The order of the levels of a one-electron model of Rh

In the continuum in three dimensions, H = −½∇² + V(r) in atomic units, with V(r) = −(1 + 44/(1 + 3.4(e^(1.4r) − 1)))/r. The parameters are round model values. A level's label starts with its number of radial nodes plus ℓ + 1. In what order do the bound levels come, as 45 spin-½ particles fill them, and how short a proof does each step have?

Bounds are rounded outwards (lower ones down, upper ones up), and each staircase's heights away from the curve that it bounds, sometimes with an extra margin. Gaps between levels come from the printed numbers.

At a fixed energy ε, w = √r times the radial function obeys w″ = Qw in the variable ln r, with Q = (ℓ + ½)² + 2r²(V − ε). By Sturm's theorem its zeros count the sector's levels below ε, and raising Q can only remove zeros. So a staircase above Q can prove that one level is below ε, and a staircase below Q that the next is above. The table lists consecutive levels from a validated integration, leaving out the deepest, with the running number of states. It then gives the gap to the next level, between the middles of their intervals and relative to the lower one's binding energy, a separating ε, and the fewest steps found for the two staircases, with at most 60 each and round radii.

level | E between | states | gap | ε | steps
3s | −20.19 and −20.18 | 12 | 16% | – | none found
3p | −16.87 and −16.86 | 18 | 38% | −12 | 18 + 20
3d | −10.48 and −10.47 | 28 | 76% | −7 | 11 + 12
4s | −2.550 and −2.549 | 30 | 38% | – | none found
4p | −1.582 and −1.581 | 36 | 86% | −0.6 | 15 + 16
5s | −0.2205 and −0.2204 | 38 | 28% | – | none found
4d | −0.1598 and −0.1597 | 48 | 25% | – | none found
5p | −0.1198 and −0.1197 | 54 | 37% | −0.1 | 35 + 26
6s | −0.07577 and −0.07576 | 56 | 30% | – | none found
6p | −0.05290 and −0.05289 | 62 | – | – | –
In this model the 45 particles leave three places free in 4d.

Two of these pairs of staircases are written out below. On a step of height ±k², let a be k times its length in ln r. Then y = w′/w becomes k(y + k tanh a)/(k + y tanh a) for +k², and k(y − k tan a)/(k + y tan a) for −k². A finite first step starts w at y = k, and the last step adds a zero if it's entered with y < −k. A wall is an infinitely high step, which starts w at zero or ends the count. Each row gives the radius where a step ends, its height (proved in interval arithmetic), a, the new y and the zeros so far. The proof itself uses unrounded a and y.

For 3d < −7, Q = 6.25 − 2r + 14r² − 440r/(17e^(1.4r) − 12), and a staircase above Q must give at least one zero:
r | height | a | y | zeros
0.066 | 6.26 | – | 2.502 | 0
0.105 | 1.81 | 0.6247 | 1.599 | 0
0.14 | 0.19 | 0.1254 | 1.134 | 0
0.18 | −0.85 | 0.2317 | 0.7106 | 0
0.23 | −1.67 | 0.3168 | 0.2431 | 0
0.39 | −2.29 | 0.7991 | −1.126 | 0
0.48 | −1.4 | 0.2457 | −1.869 | 0
0.59 | 0.27 | 0.1072 | −2.945 | 0
0.75 | 3.61 | 0.4559 | −6.303 | 0
1.25 | 19.22 | 2.239 | 4.975 | 1
∞ | wall | – | – | 1

For 4s > −7, Q = 0.25 − 2r + 14r² − 440r/(17e^(1.4r) − 12), and a staircase below Q must give at most three zeros:
r | height | a | y | zeros
0.00155 | 0.11 | – | 0.3317 | 0
0.0043 | −0.13 | 0.3679 | 0.1423 | 0
0.0084 | −0.48 | 0.4639 | −0.1854 | 0
0.014 | −0.93 | 0.4926 | −0.7839 | 0
0.023 | −1.62 | 0.6319 | −3.124 | 0
0.066 | −4.2 | 2.160 | −0.01831 | 1
0.098 | −5.57 | 0.9330 | −3.236 | 1
0.56 | −8.61 | 5.114 | 1.020 | 3
0.72 | −6.25 | 0.6283 | −0.6143 | 3
0.92 | −3.1 | 0.4316 | −1.698 | 3
1.25 | 2.1 | 0.4442 | −2.139 | 3
∞ | 13.21 | – | k ≈ 3.635 | 3

For 4p < −0.6, Q = 2.25 − 2r + 1.2r² − 440r/(17e^(1.4r) − 12), and a staircase above Q must give at least three zeros:
r | height | a | y | zeros
0.0235 | 2.26 | – | 1.503 | 0
0.04 | 0.35 | 0.3147 | 0.9489 | 0
0.055 | −0.77 | 0.2794 | 0.5320 | 0
0.073 | −1.66 | 0.3648 | 0.03457 | 0
0.097 | −2.59 | 0.4575 | −0.7498 | 0
0.21 | −3.64 | 1.474 | 6.703 | 1
0.28 | −6.66 | 0.7424 | 1.281 | 1
0.75 | −7.57 | 2.711 | 3.239 | 2
1 | −6.27 | 0.7204 | 0.4875 | 2
1.25 | −4.78 | 0.4879 | −0.6015 | 2
1.5 | −3.25 | 0.3287 | −1.372 | 2
1.85 | −1.13 | 0.2229 | −2.281 | 2
2.45 | 2.46 | 0.4406 | −4.103 | 2
4 | 13.07 | 1.772 | 9.708 | 3
∞ | wall | – | – | 3

For 5s > −0.6, Q = 0.25 − 2r + 1.2r² − 440r/(17e^(1.4r) − 12), and a staircase below Q must give at most four zeros:
r | height | a | y | zeros
0.00165 | 0.1 | – | 0.3162 | 0
0.0039 | −0.1 | 0.2720 | 0.1783 | 0
0.0072 | −0.4 | 0.3878 | −0.07177 | 0
0.011 | −0.7 | 0.3546 | −0.3940 | 0
0.016 | −1.1 | 0.3930 | −0.9817 | 0
0.0255 | −1.8 | 0.6253 | −4.135 | 0
0.065 | −4.2 | 1.918 | 0.2333 | 1
0.1 | −5.8 | 1.037 | −3.304 | 1
0.23 | −9 | 2.499 | −0.5791 | 2
1.2 | −10.4 | 5.328 | 3.177 | 4
1.5 | −7.1 | 0.5946 | 0.7615 | 4
1.85 | −5.3 | 0.4828 | −0.3795 | 4
2.25 | −3.2 | 0.3502 | −1.120 | 4
2.85 | −0.8 | 0.2114 | −1.793 | 4
4.4 | 2.9 | 0.7396 | −2.139 | 4
∞ | 14.4 | – | k ≈ 3.795 | 4